Three charges: a moment bootstrap for the energy, and which identities to add

Particles 1, 2 and 3 move with masses 1, 2 and 0.5 and charges −1, −1 and 1.5, and their centre of mass is at rest. The distances of 1 and 2 from 3 are a and b, and from each other u. Throughout, ∇² stands for Σ∇ᵢ²/mᵢ and ∇f·∇g for Σ∇ᵢf·∇ᵢg/mᵢ, summed over the moving particles. E is the ground-state energy. In units with ħ = 1, in which the Coulomb energy of unit charges at unit distance is 1,
  H = −∇²/2 + V, with V = −3/(2a) − 3/(2b) + 1/u.
A large variational calculation gives E ≈ −0.561168 (computed), and the continuum starts at −0.45. The task is to prove a lower bound without a basis set.

The configurations are |a − b| ≤ u ≤ a + b. The cosines of the triangle's angles at 1, 2 and 3 are c₁ = (a² + u² − b²)/(2au), c₂ = (b² + u² − a²)/(2bu) and c = (a² + b² − u²)/(2ab). The lowest state is unique and has no nodes, so it is a function of a, b and u. With Δ = ∇²,
  |∇a|² = 3, |∇b|² = 5/2, |∇u|² = 3/2, ∇a·∇b = 2c, ∇a·∇u = c₁, ∇b·∇u = c₂/2, Δa = 6/a, Δb = 5/b, Δu = 3/u.

Let ψ be the lowest state, ⟨X⟩ the mean of X with weight |ψ|², and g = ∇ ln ψ. For any function f, ⟨f(H − E)⟩ = 0, which after integrating by parts reads
  ⟨f|g|²/2 + f(V − E) − Δf/4⟩ = 0.
For any vector field Y, integrating by parts gives
  ⟨Y·g + div Y/2⟩ = 0,
where div(h∇v) = ∇h·∇v + hΔv. Here Y and ∇f must stay bounded near the charges, have no jumps, and grow at most like a power, so that no boundary term is left. The bootstrap keeps a few of these identities, forgets that they come from a wave function, and allows any probability distribution of the configuration and of g that satisfies them. The bound is the lowest energy of any allowed distribution. An identity that this distribution already satisfies can't improve it alone. One that it violates may not either, if other distributions tie with it. To prove a bound, add the identities with multipliers, so that f and Y become sums, and κ multiplies the virial theorem, ⟨|g|²/2 − V′/2⟩ = 0, where V′ is the derivative of V with respect to a dilation, which multiplies each term by its degree in length. Completing the square in g gives
  ⟨f(V − E) − κV′/2 − Δf/4 + div Y/2 − |Y|²/(2(f + κ))⟩ ≤ 0, provided that f ≥ 0 and f + κ ≥ 0.
So if the function in these brackets is nowhere negative with E₀ in place of E, then (E − E₀)⟨f⟩ ≥ 0, and E ≥ E₀. “Proved” means that this was verified rigorously for all configurations by Bernstein subdivision. Proved bounds are rounded down, and the gaps and their percentages come from the bounds and E as printed. Limits are for ε → 0⁺, and a vanishing probability can still add to a mean that is large there. The distributions are rounded, so they meet even the kept identities only to within about 3% of their terms.

Each round scans a list of 28 simple identities for single additions, taking each f with its matching Y. It also looks for groups, by adding all the identities up to some degree and, if they gain, dropping the least useful in turn. It sets aside additions that gain too little, are numerically doubtful, or would bring more than 8 new identities or 20 in all. Of the rest it keeps the one with the largest estimate of ln(old gap/new gap)/(n + 1), even if another has a better bound. Here n is the number of identities added, and the gap is to the computed E. Any other additions shown are picked afterwards, and only if their bounds are worse and don't nearly tie. The tests on the distributions also come afterwards, and play no part in the choice.

Start with (1), (2) and (3):
  (1) f = 1: ⟨|g|²⟩/2 − 3⟨1/a⟩/2 − 3⟨1/b⟩/2 + ⟨1/u⟩ − E = 0.
  (2) Y = ∇a: ⟨∇a·g⟩ + 3⟨1/a⟩ = 0.
  (3) Y = ∇b: ⟨∇b·g⟩ + 5⟨1/b⟩/2 = 0.
With f = 1 and Y = 0.5∇a + 0.6∇b, E ≥ −1.43 is proved, which leaves a gap of 0.87 to the computed E.
The allowed distribution with the lowest energy is about this one (computed), which no wave function has:
  probability 1 at a = 1/ε + 5, b = 5, u = 1/ε (particle 1 far away, in line on the same side of 3), with g = −0.5∇a − 0.6∇b
  probability 0.9ε at a = ε, b = 5 + ε, u = 5 (particle 1 at 3, in line on the same side of 3), with g = −0.5∇a − 0.6∇b
  probability 0.8ε at a = 5 + ε, b = ε, u = 5 (particle 2 at 3, in line on the same side of 3), with g = −0.5∇a − 0.6∇b

Round 1. Some of the candidate identities, tested on this distribution with E = −1.43:
  (4) Y = ∇u: ⟨∇u·g⟩ + 3⟨1/u⟩/2 = 0.
    Here the left side is −0.200 + 0 ≈ −0.200.
  (5) f = u: ⟨u|g|²⟩/2 − 3⟨1/u⟩/4 + 1 − 3⟨u/a⟩/2 − 3⟨u/b⟩/2 − E⟨u⟩ = 0.
    Here the left side tends to +∞.
  (6) Y = u∇b: ⟨u∇b·g⟩ + 5⟨u/b⟩/2 + ⟨c₂⟩/4 = 0.
    Here the left side tends to −∞.
  (7) Y = b∇a: ⟨b∇a·g⟩ + 3⟨b/a⟩ + ⟨c⟩ = 0.
    Here the left side is −13.5 + 13.5 + 1.0 ≈ 1.0.
  (8) f = a: ⟨a|g|²⟩/2 − 3⟨1/a⟩/2 − 3/2 − 3⟨a/b⟩/2 + ⟨a/u⟩ − E⟨a⟩ = 0.
    Here the left side tends to +∞.
  (9) Y = a∇b: ⟨a∇b·g⟩ + 5⟨a/b⟩/2 + ⟨c⟩ = 0.
    Here the left side tends to −∞.
  (10) Y = b∇b: ⟨b∇b·g⟩ + 15/4 = 0.
    Here the left side is −12.5 + 3.8 ≈ −8.7.
  (11) Y = a∇a: ⟨a∇a·g⟩ + 9/2 = 0.
    Here the left side tends to −∞.
  (12) The virial theorem, from ⟨[H, G]⟩ = 0 for the generator G of dilations: ⟨|g|²⟩/2 − 3⟨1/a⟩/4 − 3⟨1/b⟩/4 + ⟨1/u⟩/2 = 0.
    Here the left side is 1.43 − 0.68 − 0.75 + 0 ≈ 0.00.
Adding identities to those kept so far would give (computed):
  (4), (5), (6), (7), (8), (9) and (10): E ≥ −0.69
  (8), (9) and (11): no gain (meaning under about 1% of what is left to gain)
  (4): no gain
  (12): no gain
Keep (4), (5), (6), (7), (8), (9) and (10). Leaving one of them out would give, for example (computed):
  (4), (5), (6), (7), (8) and (9) alone: E ≥ −0.90
  (4), (5), (6), (7), (8) and (10) alone: E ≥ −0.79
With f = 1 + 0.27a + 0.22u and Y = (0.64 + 0.139b)∇a + (0.6 + 0.2a − 0.14b + 0.13u)∇b + 0.4∇u, E ≥ −0.695 is proved, which leaves a gap of 0.13.
The allowed distribution with the lowest energy is about this one (computed), which no wave function has:
  probability 0.64 at a = 1.26, b = 2.77, u = 2.95 (85° apart as seen from 3), with g = −0.515∇a − 0.426∇b − 0.201∇u
  probability 0.36 at a = 4.24, b = 1.02, u = 3.22 (in line on the same side of 3), with g = −0.274∇a − 0.604∇b − 0.14∇u
  probability 0.54ε² at a = 1/ε², b = 1/ε² + 1/ε, u = 1/ε (both far away, in line on the same side of 3), with g = −0.515∇a − 0.222∇b
  probability 0.028ε² at a = ε², b = ε + ε², u = ε (both at 3, in line on the same side of 3), with g = −0.64∇a − 0.6∇b − 0.4∇u
  probability 0.025ε² at a = 1/ε, b = 1/ε², u = 1/ε² + 1/ε (both far away, in line on opposite sides of 3), with g = −0.632∇a + 0.045∇b
  probability 0.018ε² at a = ε + ε², b = ε², u = ε (both at 3, in line on the same side of 3), with g = −0.64∇a − 0.6∇b − 0.4∇u

Round 2. Some of the candidate identities, tested on this distribution with E = −0.695:
  (12) as above.
    Here the left side is 0.818 − 0.466 − 0.451 + 0.164 ≈ 0.065.
  (11) as above.
    Here the left side is −5.74 + 4.50 ≈ −1.24.
  (13) Y = u∇a: ⟨u∇a·g⟩ + 3⟨u/a⟩ + ⟨c₁⟩/2 = 0.
    Here the left side is −5.74 + 5.32 + 0.29 ≈ −0.13.
Adding identities to those kept so far would give (computed):
  (12): E ≥ −0.688
  (11): E ≥ −0.669
  (13): no gain
Keep (11). With f = 1 + 0.09a + 0.176u and Y = (0.547 − 0.04a + 0.093b)∇a + (0.65 + 0.1a − 0.09b + 0.06u)∇b + 0.3∇u, E ≥ −0.673 is proved, which leaves a gap of 0.11.

Round 3. Some of the candidate identities:
  (14) f = au: ⟨au|g|²⟩/2 − 3⟨a/u⟩/4 − 3⟨u/a⟩/2 + ⟨a⟩ − 3⟨au/b⟩/2 − 3⟨u⟩/2 − ⟨c₁⟩/2 − E⟨au⟩ = 0.
  (15) Y = au∇a: ⟨au∇a·g⟩ + 9⟨u⟩/2 + ⟨ac₁⟩/2 = 0.
  (16) Y = au∇b: ⟨au∇b·g⟩ + 5⟨au/b⟩/2 + ⟨ac₂⟩/4 + ⟨uc⟩ = 0.
  (17) f = b²: ⟨b²|g|²⟩/2 − 15/4 − 3⟨b²/a⟩/2 + ⟨b²/u⟩ − 3⟨b⟩/2 − E⟨b²⟩ = 0.
  (18) Y = b²∇a: ⟨b²∇a·g⟩ + 3⟨b²/a⟩ + 2⟨bc⟩ = 0.
Adding identities to those kept so far would give (computed):
  (14), (15) and (16): E ≥ −0.661
  (17) and (18): E ≥ −0.649
  (12): E ≥ −0.668
  (13): E ≥ −0.663
Keep (17) and (18). With f = 1 + 0.1a + 0.183u + 0.012b² and Y = (0.55 − 0.04a + 0.1b + 0.006b²)∇a + (0.601 + 0.13a − 0.05b + 0.04u)∇b + 0.3∇u, E ≥ −0.653 is proved, which leaves a gap of 0.092.
One more round was tried, but did not end in a better proved bound.

With 13 identities, the gap is 11% of the first one, and 83% of the binding energy.